Two-sided bounds on the ionization energies of nitrosyl fluoride

Nitrosyl fluoride, FNO, lies in the yz plane, with z pointing from N to O and F on the +y side. It has F–N = 1.48 Å, N–O = 1.14 Å and ∠FNO = 111°. Ĥ is the Coulomb Hamiltonian of 18 electrons (6 more are frozen) in 11 orbitals: 4a′² 5a′² 6a′² 7a′² 8a′² 1a″² 9a′² 2a″² 10a′² of Hartree–Fock (RHF) in cc-pVDZ, and the lowest 2 of the 3 virtual combinations closest to the STO-3G space. Its rounded integrals define a finite-basis problem, not the continuum one. Energies are in eV, with totals counted from E(RHF) = −228.634 Eh. The Fock levels are 4a′ −46.25 (44% on O), 5a′ −42.48 (74% on F), 6a′ −26.90 (47% on O), 7a′ −21.78 (45% on O), 8a′ −21.19, 1a″ −20.07, 9a′ −16.99 (85% on F), 2a″ −16.73 (74% on F), 10a′ −13.83 (39% on O), 3a″ 2.92 (58% on N) and 11a′ 7.26 (59% on N). Percentages are uncertified weights of orbitals on atoms and, below, of vectors in excitations i → a of the RHF determinant (only the largest are listed).

ψ is the lowest of 642 ¹A′ states (in Cs). Bound the vertical ionization energies I₁ ≤ I₂ ≤ …, counted within each symmetry, to ²A′ and ²A″ states of FNO⁺ in the same orbitals, with trial spaces of up to n + 1 holes and n particles (1h, 2h1p, …) and sharp floors under higher levels. Bounds are rounded outwards. Widths are taken from the printed bounds; other table entries, intermediate steps and diagnostics use unrounded values.

As exceptions, the intervals for I + ε and comparisons between bounds come from the printed numbers. In the tables, the Ritz value θ₁ is an upper bound, and so is rounded up.

A converged Temple bound fixes ψ's energy at −3.0154. Counted from there, Ritz values θ_j are upper bounds on I_j. Let W be the Gram matrix of their residuals, with W₁₁ = σ₁². Let β_m be level m + 1, rounded down after an untimed diagonalization and proved by a Cholesky factorization, so that I_(m+1) ≥ β_m. If θ_m < β_m, the eigenvalues of the m×m matrix θ_j δ_jk − W_jk/√((β_m − θ_j)(β_m − θ_k)) are lower bounds on I₁ to I_m (Lehmann; Temple for m = 1).

²A′ has 2760 states, beginning with 85% 10a′ hole, 76% 9a′ hole, 64% 8a′ hole and 52% 7a′ hole, and β₁ = 14.07, β₂ = 17.95 and β₃ = 18.55. The bare 10a′ hole has θ = 13.828 + 3.015, and 40% of its variance is from 2h1p terms; its largest part is 10% 7a′ 1a″ 10a′ → 3a″ 11a′. At 3h2p, θ₁ = 12.716, θ₂ = 14.397, W₁₁ = 13.56, W₂₂ = 17.64 and |W₁₂| = 0.7799. Temple gives I₁ ≥ 12.716 − 13.56/(14.07 − 12.716) > 2.69. For m = 2 the diagonal is 12.716 − 13.56/5.234 = 10.13 and 14.397 − 17.64/3.553 = 9.43, and the coupling 0.7799/√(5.234×3.553) = 0.181, so I₁ ≥ 9.38 and I₂ ≥ 10.17.
space | size | ms | θ₁ | σ₁ | I₁ ≥ (m = 1) | I₁ ≥ (m = 2) | I₁ ≥ (m = 3) | I₂ without β₁ | I₃ without β₂
1h | 7 | 20 | 16.85 | 12.3 | – | – | – | ≤ 20.01 | ≤ 24.21
2h1p | 88 | 21 | 14.84 | 9.63 | – | −53.73 | – | [−14.88, 16.57] | ≤ 20.72
3h2p | 610 | 53 | 12.72 | 3.68 | 2.69 | 9.38 | −139 | [10.17, 14.40] | [10.47, 18.42]
4h3p | 1780 | 940 | 12.54 | 1.73 | 10.57 | 11.97 | 11.05 | [13.34, 14.12] | [13.45, 18.02]
At 4h3p, m = 2 is 3.5 times as tight as Temple. At 3h2p, m = 3 is 15 times looser than Temple.

²A″ has 2685 states, beginning with 73% 2a″ hole, 75% 10a′² → 3a″, 64% 1a″ hole and 64% 9a′ 10a′ → 3a″, and β₁ = 16.92, β₂ = 18.45 and β₃ = 19.33. The bare 2a″ hole has θ = 16.732 + 3.015, and 42% of its variance is from 2h1p terms; its largest part is 13% 1a″ 10a′ → 11a′. At 3h2p, Temple gives I₁ ≥ 14.546 − 4.045²/(16.92 − 14.546) ≈ 7.65.
space | size | ms | θ₁ | σ₁ | I₁ ≥ (m = 1) | I₁ ≥ (m = 2) | I₁ ≥ (m = 3) | I₃ without β₂
1h | 2 | 19 | 19.75 | 13.0 | – | – | – | –
2h1p | 83 | 31 | 16.67 | 9.79 | −362 | – | – | ≤ 20.91
3h2p | 605 | 88 | 14.55 | 4.04 | 7.65 | −46.58 | −8.90 | [11.23, 18.69]
4h3p | 1775 | 950 | 14.29 | 1.66 | 13.24 | 13.62 | 13.72 | [16.11, 18.49]
At 4h3p, m = 3 is 1.8 times as tight as Temple. At 3h2p, m = 2 is 8.9 times looser than Temple.

The best bounds, including those from β, compare with Koopmans' theorem (ε is the Fock level, as rounded) as follows, for the distinct tabulated levels enclosed to within 2 eV:
state | largest part | I | width/I | Koopmans' −ε | I + ε
1 ²A′ | 85% 10a′ hole | [11.97, 12.54] | 4.7% | 13.83 | [−1.86, −1.29]
2 ²A′ | 76% 9a′ hole | [14.07, 14.12] | 0.35% | 16.99 | [−2.92, −2.87]
1 ²A″ | 73% 2a″ hole | [13.72, 14.29] | 4.1% | 16.73 | [−3.01, −2.44]
3 ²A′ | 64% 8a′ hole | [17.95, 18.02] | 0.39% | 21.19 | [−3.24, −3.17]
3 ²A″ | 64% 1a″ hole | [18.45, 18.49] | 0.22% | 20.07 | [−1.62, −1.58]

So 3 ²A′ lies at least 0.43 eV below 3 ²A″, against Koopmans' order. The order of 2 ²A′ and 1 ²A″ is not decided.